The ground-state spin of Fe₈ as a pair of butterflies linked at the bodies

All 8 sites are Fe³⁺ (s = 5/2). H = Σ J Sᵢ·Sⱼ over 12 bonds (model values, cm⁻¹):
J = 50 on 1–3, 1–4, 2–3, 2–4, 5–7, 5–8, 6–7, 6–8
J = 40 on 1–5, 2–6
J = 10 on 1–2, 5–6
Without diagonalizing, which total spin from 0 to 20 has the least energy E(S)? M is the total Sᶻ.

Bounds, including those in the coupled state's steps, are rounded outwards (lower ones down, upper ones up). Differences and the percentage come from the printed bounds.

Lieb–Mattis fails on the loop 1–2–3–1, with its 3 antiferromagnetic bonds. A best collinear state turns 3, 4, 5, 6 down and frustrates 1–2, 5–6, for an energy −3125 + 2×125 = −2875 and |M| = 0.

S(A) sums the spins on the sites A, and a ⊗ b → c gives the sizes of two spins and of their sum. In a coupled state Sᵢ acts as gᵢS(A) (projection theorem), with g = 1 at first. Joining A to B adds the energy K times the product S(A)·S(B), where K = Σ J gᵢgⱼ over the bonds between them:
  Align S(1,7,8) to 15/2: g = 1/3.
  Align S(3,4,6) to 15/2: g = 1/3.
  S₂ with S(3,4,6), 5/2 ⊗ 15/2 → 5: product (30 − 8.75 − 63.75)/2 = −21.25, K = 2×50×(1/3) + 40×(1/3) = 140/3, energy −2975/3; g scales by (8.75 − 21.25)/30 = −5/12 and 17/12.
  S(2,3,4,6) with S₅, 5 ⊗ 5/2 → 15/2: product (63.75 − 30 − 8.75)/2 = 12.5, K = 10×(17/36) = 85/18, energy 2125/36; g scales by (30 + 12.5)/63.75 = 2/3 and 1/3.
  S(1,7,8) with S(2…6), 15/2 ⊗ 15/2 → 0: product (0 − 63.75 − 63.75)/2 = −63.75, K = 10×(−5/18)×(1/3) + 4×50×(17/54)×(1/3) + 40×(1/3)×(1/3) + 2×50×(1/3)×(1/3) = 2885/81, energy < −2270.6.
So min E ≤ −2975/3 + 2125/36 − 2270.6 < −3203.2, with S = 0. A matrix-product state certifies E(0) ≤ −3274.9. Any sector with a lower bound above that is out.

Split H − (1275/14)M into solvable pieces, whose minima add up to a lower bound. M′ is a piece's own M:
  (15/7) S₁·S(3,4) − (15/2)M′ is least at 5/2 ⊗ 5 → 5/2: (15/7)×(−15) − (15/2)×(5/2) = −1425/28; likewise S₂·S(3,4), S₅·S(7,8) and S₆·S(7,8)
  20 S₁·S(3,4,5) is least at 5/2 ⊗ 15/2 → 5: 20×(−85/4) = −425; likewise S₂·S(3,4,6), S₅·S(1,7,8) and S₆·S(2,7,8)
  (5/2) S(1,2,3)² − (15/2)M′ is least at spin 1/2: (5/2)×(3/4) − (15/2)×(1/2) = −15/8; likewise S(1,2,4)², S(5,6,7)² and S(5,6,8)²
  (160/7) S(1,2)·S(3,4) − (480/7)M′ is least at 5 ⊗ 5 → 2: (160/7)×(−27) − (480/7)×2 = −5280/7; likewise S(5,6)·S(7,8)
Bonds in several pieces get their full J: 2×5 = 10 on 1–2; 160/7 + 20 + 5 + 15/7 = 50 on 1–3; 2×20 = 40 on 1–5 (and bonds equivalent by symmetry). The pieces' fields total 480/7 + 3×15/2 = 1275/14 on every site. Subtract the squares' s(s+1) terms, 525/2. The sum is −4×1425/28 − 4×425 − 4×15/8 − 2×5280/7 − 525/2 = −25775/7, so at M = S, E(S) ≥ −25775/7 + (1275/14)S. That reaches −3274.9 at S ≈ 4.47, and excludes S ≥ 5.

A moment bound minimizes ⟨H⟩ requiring only ⟨O†O⟩ ≥ 0 for spin polynomials O of a given degree (at degree 3, scalars and vectors on connected sites), and that S² acts as S(S+1) in the moments used. Optimality adds two facts about a sector's lowest state: ⟨[H, Sᵢ·Sⱼ×Sₖ]⟩ = 0, and ⟨[O, [H, O]]⟩ ≥ 0 for O = Σ c Sᵢ·Sⱼ. Certified bounds on E(S) (costs are for S = 0), with a dash where one wasn't run:
S | multiplets | degree 1 (7 moments, <0.1 s) ≥ | degree 2 (67, <0.1 s) ≥ | + optimality (67, 0.1 s) ≥ | + degree 3 (258, 0.8 s) ≥ | trial ≤
0 | 2666 | −4025.1 | −3278.7 | −3277.4 | −3275.1 | −3274.9
1 | 7700 | −4000.0 | −3254.9 | −3253.7 | −3249.9 | −3249.6
2 | 11,900 | −3949.3 | −3205.2 | – | – | –
3 | 14,875 | −3872.0 | −3127.8 | – | – | –
4 | 16,429 | −3767.1 | −3020.7 | – | – | –
The spins not listed are already excluded.

Degree 1 removes none; degree 2 removes S = 1 to 4. E(0) is enclosed to 0.2 cm⁻¹ (0.0061% of 3274.9). So the ground state has S = 0, as the collinear state suggests. The lowest level of another spin lies between −3249.9 + 3274.9 = 25 and −3249.6 + 3275.1 = 25.5 cm⁻¹ higher.

Uncertified, symmetrized ⟨Sᵢ·Sⱼ⟩ at S = 0 in the last relaxation (trial state in brackets), for one bond of each symmetry class: 6.12 (6.12) on 1–2, −7.22 (−7.22) on 1–3, −6.38 (−6.38) on 1–5.